A lower bound worked in full for 4-pyrone (C₅H₄O₂), (4e, 4o)

The model geometry is planar C2v, with these bond lengths in Å: C1–O1 1.22; C1–C2, C1–C5 1.46; C2–C3, C4–C5 1.34; C3–O2, C4–O2 1.34; C2–H1, C5–H4 1.08; C3–H2, C4–H3 1.08. Angles: C5–C1–C2 112°, C3–C2–C1 121°, H1–C2–C1 118°, H2–C3–C2 124°. H is the Coulomb Hamiltonian of 4 electrons in the 4 natural orbitals of a ¹A₁ CASSCF/6-31G solution, with 23 inner orbitals (12 a₁, 1 a₂, 2 b₁, 8 b₂) kept full.

Orbitals (C2v labels; main atomic weights):
1 (a₁): σ(C1–O1); O1 2p 64%, C1 2p 25%
2 (b₁): π(C1–O1); O1 2p 67%, C1 2p 30%
3 (b₁): π*(C1–O1); C1 2p 53%, O1 2p 32%
4 (a₁): σ*(C1–O1); C1 2p 28%, O1 2p 25%, C1 2s 23%, non-valence 10%

With E_pq = Σ_σ a†_pσ a_qσ, and leaving out the constant energy of the nuclei and inner orbitals, H = Σ h_pq E_pq + ½ Σ (pq|rs)(E_pq E_rs − δ_qr E_ps). The integrals below, rounded to whole millihartrees (mEh), define this finite model, whose lower bounds say nothing about the continuum. Those not related to them by permutation symmetry are zero.
h₁₁ = −2768, h₂₂ = −2205, h₃₃ = −1720, h₄₄ = −1560, h₁₄ = 259, h₂₃ = −371
(11|11) = 773, (22|22) = 568, (33|33) = 556, (44|44) = 800, (11|22) = 592, (11|33) = 573, (11|44) = 763, (22|33) = 539, (22|44) = 601, (33|44) = 607
(12|12) = 39, (13|13) = 20, (14|14) = 199, (23|23) = 180, (24|24) = 30, (34|34) = 46
(11|14) = −87, (11|23) = 113, (12|13) = 1, (12|24) = −3, (12|34) = −37, (13|24) = −22, (13|34) = 4, (14|22) = −88, (14|23) = −151, (14|33) = −50, (14|44) = −80, (22|23) = 135, (23|33) = 85, (23|44) = 102

Enclose its lowest singlet energy E by a trial state and a certificate short enough to check.

Energy bounds are rounded outwards (lower ones down, upper ones up), and floors on eigenvalues and the certificate's constant are rounded down. Gaps come from the printed energies.

The determinant Φ with occupations |2200⟩ has E₀ = 2h₁₁ + 2h₂₂ + (11|11) + (22|22) + 4(11|22) − 2(12|12) = −6315. These orthogonal functions have its spin:
E₃₂E₄₁Φ, with squared norm 4 and coupling to Φ −2(13|24) + 4(14|23) = −560
E₃₂²Φ/2, with coupling to Φ (23|23) = 180, lies −2h₂₂ + 2h₃₃ − (22|22) + (33|33) − 4(11|22) + 4(11|33) + 2(12|12) − 2(13|13) = 920 above it
E₄₁²Φ/2, with coupling to Φ (14|14) = 199
E₃₁²E₄₂²Φ/4, with coupling to Φ 0
On Φ and these, H − E₀ has the lower triangle [0; −560, 8194; 180, −530, 920; 199, −530, 0, 2497; 0, −560, 199, 180, 3447]. The coefficients 1, 0.05, −0.16, −0.07, 0.02 give E ≤ −6315 − 74.5165/1.0409 ≤ −6386.58. Full CI, which is numerically exact, gives E ≤ −6389.125, so the correlation energy E₀ − E is 74.125 mEh.

On 4 electrons, H is a sum over pairs of K = (h + h′)/3 + v, where h and h′ act on the pair's two electrons and v is their repulsion. A singlet has on average 3 singlet and 3 triplet pairs. Each costs at least K's lowest eigenvalue for its spin (the D condition). The normalized pair 11 has 2×(−2768)/3 + 773 = −1072.3, and 12 has (−2768 − 2205)/3 + 592 ± 39. Here are K's blocks, as rounded lower triangles, each with a floor on its eigenvalues that was proved by exact elimination.
Singlet 11, 14, 22, 23, 33, 44: [−1072.3; −0.9, −480.7; 39.0, −4.2, −902.0; 1.4, −59.0, 16.0, −589.3; 20.0, 5.7, 180.0, −54.7, −590.7; 199.0, 9.0, 30.0, 0, 46.0, −240.0] ≥ −1122.7
Singlet 12, 13, 24, 34: [−1026.7; −9.7, −903.0; −4.7, −188.0, −624.0; −173.0, 40.3, −21.7, −440.3] ≥ −1074.3
Triplet 12, 13, 24, 34: [−1104.7; −11.7, −943.0; −1.3, 114.0, −684.0; 129.0, −32.3, −21.7, −532.3] ≥ −1132.7
Triplet 14, 23: [−878.7; −15.0, −949.3] ≥ −952.4
So E ≥ −3×1122.7 − 3×1132.7 = −6766.2, a gap of 509% of the correlation energy.

Holes give the Q condition. The full shell has the Fock elements F₁₁ = −2768 + 773 + 2×592 − 39 + 2×573 − 20 + 2×763 − 199 = 1603, F₂₂ = −2205 + 568 + 2×592 − 39 + 2×539 − 180 + 2×601 − 30 = 1578, F₃₃ = −1720 + 556 + 2×573 − 20 + 2×539 − 180 + 2×607 − 46 = 2028, F₄₄ = −1560 + 800 + 2×763 − 199 + 2×601 − 30 + 2×607 − 46 = 2907, F₁₄ = −185 and F₂₃ = 278, and the energy tr(h + F) = −137. Its 4 holes have −F for h and the same repulsion, and form 3 singlet and 3 triplet pairs.
Singlet 11, 14, 22, 23, 33, 44: [−295.7; −35.8, −541.3; 39.0, −4.2, −484.0; 1.4, −59.0, 59.9, −483.0; 20.0, 5.7, 180.0, −10.8, −796.0; 199.0, −25.9, 30.0, 0, 46.0, −1138.0] ≥ −1187.4
Singlet 12, 13, 24, 34: [−429.3; 21.3, −617.3; −29.3, −188.0, −864.0; −173.0, 15.7, 9.3, −992.0] ≥ −1043.1
Triplet 12, 13, 24, 34: [−507.3; 19.3, −657.3; 23.3, 114.0, −924.0; 129.0, −7.7, 9.3, −1084.0] ≥ −1112.2
Triplet 14, 23: [−939.3; −15.0, −843.0] ≥ −941.7
So E ≥ −137 − 3×1187.4 − 3×1112.2 = −7035.8, a gap of 872%.

Subtracting squares first does better. Let γ_pq = ⟨E_pq⟩ and Γ_pq,rs = Σ_στ ⟨a†_pσ a†_qτ a_sτ a_rσ⟩ = Γ_qp,sr = Γ_rs,pq in a real state, so that ⟨H⟩ = Σ h_pq γ_pq + ½ Σ (pr|qs) Γ_pq,rs. ‖B‖² is ⟨B†B⟩ summed over any spin components, P†_pq = a†_p↑a†_q↓ + a†_q↑a†_p↓ (one term if p = q), T†_pq creates a normalized triplet pair, and σ_pq = a†_p σ a_q with Pauli's matrices.
s₁ = ‖T†₁₄‖² = 3 − 1.5γ₁₁ − 1.5γ₄₄ + 0.5Γ₁₄,₁₄ − 0.5Γ₁₄,₄₁
s₂ = ‖E₂₃ − 0.65E₁₄ + 0.24E₃₂ − 0.16E₄₁‖² = 0.0256γ₁₁ + 0.0576γ₂₂ + γ₃₃ + 0.4225γ₄₄ + 0.4481Γ₁₄,₄₁ + 1.0576Γ₂₃,₃₂ + 0.208Γ₁₁,₄₄ − 0.632Γ₁₂,₄₃ − 1.3768Γ₁₃,₄₂ + 0.48Γ₂₂,₃₃
s₃ = ‖P†₁₁ + 0.46P†₂₂ + 0.09P†₄₄ + 0.08P†₃₃‖² = 1.2261 − γ₁₁ − 0.2116γ₂₂ − 0.0064γ₃₃ − 0.0081γ₄₄ + 0.5Γ₁₁,₁₁ + 0.1058Γ₂₂,₂₂ + 0.0032Γ₃₃,₃₃ + 0.00405Γ₄₄,₄₄ + 0.46Γ₁₁,₂₂ + 0.08Γ₁₁,₃₃ + 0.09Γ₁₁,₄₄ + 0.0368Γ₂₂,₃₃ + 0.0414Γ₂₂,₄₄ + 0.0072Γ₃₃,₄₄
s₄ = ‖E₁₂ − 0.63E₄₃ + 0.42E₃₄ − 0.25E₂₁‖² = 0.0625γ₁₁ + γ₂₂ + 0.3969γ₃₃ + 0.1764γ₄₄ + 1.0625Γ₁₂,₂₁ + 0.5733Γ₃₄,₄₃ − 0.5Γ₁₁,₂₂ − 1.47Γ₁₃,₂₄ + 1.155Γ₁₄,₂₃ − 0.5292Γ₃₃,₄₄
s₅ = ‖P†₂₂ + 0.33P†₂₃ + 0.13P†₃₃ − 0.1P†₁₁‖² = 1.2447 − 0.01γ₁₁ − 1.1089γ₂₂ − 0.1258γ₃₃ − 0.7458γ₂₃ + 0.005Γ₁₁,₁₁ + 0.5Γ₂₂,₂₂ + 0.1089Γ₂₃,₂₃ + 0.1089Γ₂₃,₃₂ + 0.00845Γ₃₃,₃₃ − 0.1Γ₁₁,₂₂ − 0.066Γ₁₁,₂₃ − 0.013Γ₁₁,₃₃ + 0.66Γ₂₂,₂₃ + 0.13Γ₂₂,₃₃ + 0.0858Γ₂₃,₃₃
s₆ = ‖E₃₄ − 0.59E₂₁ − 0.45E₁₂ + 0.2E₄₃‖² = 0.3481γ₁₁ + 0.2025γ₂₂ + 0.04γ₃₃ + γ₄₄ + 0.5506Γ₁₂,₂₁ + 1.04Γ₃₄,₄₃ + 0.531Γ₁₁,₂₂ − 1.36Γ₁₃,₂₄ − 1.136Γ₁₄,₂₃ + 0.4Γ₃₃,₄₄
s₇ = ‖E₁₄ − 0.11E₃₂ + 0.07E₃₃ + 0.07E₄₁‖² = 0.0049γ₁₁ + 0.0121γ₂₂ + 0.0049γ₃₃ + γ₄₄ − 0.0154γ₂₃ + 1.0049Γ₁₄,₄₁ + 0.0121Γ₂₃,₃₂ + 0.0049Γ₃₃,₃₃ + 0.14Γ₁₁,₄₄ − 0.22Γ₁₂,₄₃ − 0.0154Γ₁₃,₄₂ + 0.1498Γ₁₃,₄₃ − 0.0154Γ₂₃,₃₃
s₈ = ‖σ₁₄ − 0.36σ₂₃ + 0.09σ₃₂ − 0.08σ₄₁‖² = 0.0192γ₁₁ + 0.0243γ₂₂ + 0.3888γ₃₃ + 3γ₄₄ − 2.0128Γ₁₄,₁₄ − 1.0064Γ₁₄,₄₁ − 0.2754Γ₂₃,₂₃ − 0.1377Γ₂₃,₃₂ + 0.48Γ₁₁,₄₄ − 0.4752Γ₁₂,₃₄ − 0.2376Γ₁₂,₄₃ + 1.4688Γ₁₃,₂₄ + 0.7344Γ₁₃,₄₂ + 0.1944Γ₂₂,₃₃
s₉ = ‖E₂₄ − 0.95E₁₃ − 0.03E₂₁ − 0.02E₁₂‖² = 0.0009γ₁₁ + 0.0004γ₂₂ + 0.9025γ₃₃ + γ₄₄ − 0.06γ₁₄ + 0.038γ₂₃ + 0.0013Γ₁₂,₂₁ + 0.9025Γ₁₃,₃₁ + Γ₂₄,₄₂ + 0.0012Γ₁₁,₂₂ + 0.057Γ₁₁,₂₃ − 0.06Γ₁₂,₂₄ + 0.038Γ₁₂,₃₁ − 0.04Γ₁₄,₂₂ − 1.9Γ₁₄,₃₂
s₁₀ = ‖E₁₃ + 0.94E₂₄ − 0.61E₁₂ + 0.08E₂₁‖² = 0.0064γ₁₁ + 0.3721γ₂₂ + γ₃₃ + 0.8836γ₄₄ + 0.1504γ₁₄ − 1.22γ₂₃ + 0.3785Γ₁₂,₂₁ + Γ₁₃,₃₁ + 0.8836Γ₂₄,₄₂ − 0.0976Γ₁₁,₂₂ + 0.16Γ₁₁,₂₃ + 0.1504Γ₁₂,₂₄ − 1.22Γ₁₂,₃₁ − 1.1468Γ₁₄,₂₂ + 1.88Γ₁₄,₃₂

In ⟨H⟩ − 128.2s₁ − 261s₂ − 190s₃ − 101s₄ − 76s₅ − 15s₆ − 504.5s₇ − 75.4s₈ − 109s₉ − 2s₁₀, these coefficients change:
constant: −3×128.2 − 1.2261×190 − 1.2447×76 ≥ −712.16
γ₁₁: −2768 + 1.5×128.2 − 0.0256×261 + 190 − 0.0625×101 + 0.01×76 − 0.3481×15 − 0.0049×504.5 − 0.0192×75.4 − 0.0009×109 − 0.0064×2 ≈ −2407.19
γ₂₂: −2205 − 0.0576×261 + 0.2116×190 − 101 + 1.1089×76 − 0.2025×15 − 0.0121×504.5 − 0.0243×75.4 − 0.0004×109 − 0.3721×2 ≈ −2208.32
γ₃₃: −1720 − 261 + 0.0064×190 − 0.3969×101 + 0.1258×76 − 0.04×15 − 0.0049×504.5 − 0.3888×75.4 − 0.9025×109 − 2 ≈ −2143.07
γ₄₄: −1560 + 1.5×128.2 − 0.4225×261 + 0.0081×190 − 0.1764×101 − 15 − 504.5 − 3×75.4 − 109 − 0.8836×2 ≈ −2350.72
γ₁₄: 518 + 0.06×109 − 0.1504×2 ≈ 524.24
γ₂₃: −742 + 0.7458×76 + 0.0154×504.5 − 0.038×109 + 1.22×2 ≈ −679.25
Γ₁₁,₁₁: 386.5 − 0.5×190 − 0.005×76 = 291.12
Γ₁₂,₂₁: 39 − 1.0625×101 − 0.5506×15 − 0.0013×109 − 0.3785×2 ≈ −77.47
Γ₁₃,₃₁: 20 − 0.9025×109 − 2 ≈ −80.37
Γ₁₄,₁₄: 763 − 0.5×128.2 + 2.0128×75.4 ≈ 850.67
Γ₁₄,₄₁: 199 + 0.5×128.2 − 0.4481×261 − 1.0049×504.5 + 1.0064×75.4 ≈ −284.94
Γ₂₂,₂₂: 284 − 0.1058×190 − 0.5×76 ≈ 225.9
Γ₂₃,₂₃: 539 − 0.1089×76 + 0.2754×75.4 ≈ 551.49
Γ₂₃,₃₂: 180 − 1.0576×261 − 0.1089×76 − 0.0121×504.5 + 0.1377×75.4 ≈ −100.03
Γ₂₄,₄₂: 30 − 109 − 0.8836×2 ≈ −80.77
Γ₃₃,₃₃: 278 − 0.0032×190 − 0.00845×76 − 0.0049×504.5 ≈ 274.28
Γ₃₄,₄₃: 46 − 0.5733×101 − 1.04×15 ≈ −27.5
Γ₄₄,₄₄: 400 − 0.00405×190 ≈ 399.23
Γ₁₁,₂₂: 39 − 0.46×190 + 0.5×101 + 0.1×76 − 0.531×15 − 0.0012×109 + 0.0976×2 ≈ 1.8
Γ₁₁,₂₃: 2 + 0.066×76 − 0.057×109 − 0.16×2 ≈ 0.48
Γ₁₁,₃₃: 20 − 0.08×190 + 0.013×76 ≈ 5.79
Γ₁₁,₄₄: 199 − 0.208×261 − 0.09×190 − 0.14×504.5 − 0.48×75.4 = 20.79
Γ₁₂,₂₄: −6 + 0.06×109 − 0.1504×2 ≈ 0.24
Γ₁₂,₃₁: 2 − 0.038×109 + 1.22×2 ≈ 0.3
Γ₁₂,₃₄: −44 + 0.4752×75.4 ≈ −8.17
Γ₁₂,₄₃: −302 + 0.632×261 + 0.22×504.5 + 0.2376×75.4 ≈ −8.14
Γ₁₃,₂₄: −74 + 1.47×101 + 1.36×15 − 1.4688×75.4 ≈ −15.88
Γ₁₃,₄₂: −302 + 1.3768×261 + 0.0154×504.5 − 0.7344×75.4 ≈ 9.74
Γ₁₃,₄₃: −100 − 0.1498×504.5 ≈ −175.57
Γ₁₄,₂₂: −6 + 0.04×109 + 1.1468×2 ≈ 0.65
Γ₁₄,₂₃: −74 − 1.155×101 + 1.136×15 ≈ −173.62
Γ₁₄,₃₂: −44 + 1.9×109 − 1.88×2 = 159.34
Γ₂₂,₂₃: 270 − 0.66×76 = 219.84
Γ₂₂,₃₃: 180 − 0.48×261 − 0.0368×190 − 0.13×76 − 0.1944×75.4 ≈ 23.19
Γ₂₂,₄₄: 30 − 0.0414×190 ≈ 22.13
Γ₂₃,₃₃: 170 − 0.0858×76 + 0.0154×504.5 ≈ 171.25
Γ₃₃,₄₄: 46 − 0.0072×190 + 0.5292×101 − 0.4×15 ≈ 92.08
Sharing each, unrounded, among its equal moments gives new integrals, and a new K.
Singlet 11, 14, 22, 23, 33, 44: [−1022.55; 0.53, −1020.25; 1.80, 0.46, −1020.41; 0.34, −7.14, −4.65, −999.00; 5.79, 5.66, 23.19, −39.01, −880.16; 20.79, 10.43, 22.13, 0, 92.08, −768.68] ≥ −1024.69
Singlet 12, 13, 24, 34: [−1023.97; −0.06, −1024.12; −0.51, −3.07, −999.44; −8.16, 3.59, −11.21, −918.43] ≥ −1024.71
Triplet 12, 13, 24, 34: [−869.03; −0.36, −863.38; 0.75, −12.81, −837.91; −0.01, 4.41, −11.21, −863.43] ≥ −869.10
Triplet 14, 23: [−450.36; −166.48, −798.94] ≥ −865.68
So E ≥ −712.16 − 3×1024.71 − 3×869.10 = −6393.59, a gap of 6.0%, and with the short trial state −6393.59 ≤ E ≤ −6386.58.

What each square buys, with the weights optimized afresh each time:
square | E ≥ with those up to it | E ≥ with all but it
s₁ | −6631 | −6511.7
s₂ | −6522.9 | −6513.5
s₃ | −6486.9 | −6431.6
s₄ | −6467.2 | −6403.9
s₅ | −6448.8 | −6436.4
s₆ | −6435.1 | −6410.4
s₇ | −6414.3 | −6433.0
s₈ | −6403.8 | −6406.9
s₉ | −6394.0 | −6403.8
s₁₀ | −6392.9 | −6394.0

A semidefinite program over all squares of aa, a†a† and a†a (DQG) certifies −6390.779 (a gap of 2.2%, in 0.02 s). Adding T1 and T2′, the sums of two squares of cubic operators whose three-electron terms cancel, gives −6389.193 (a gap of 0.092%, in 0.04 s).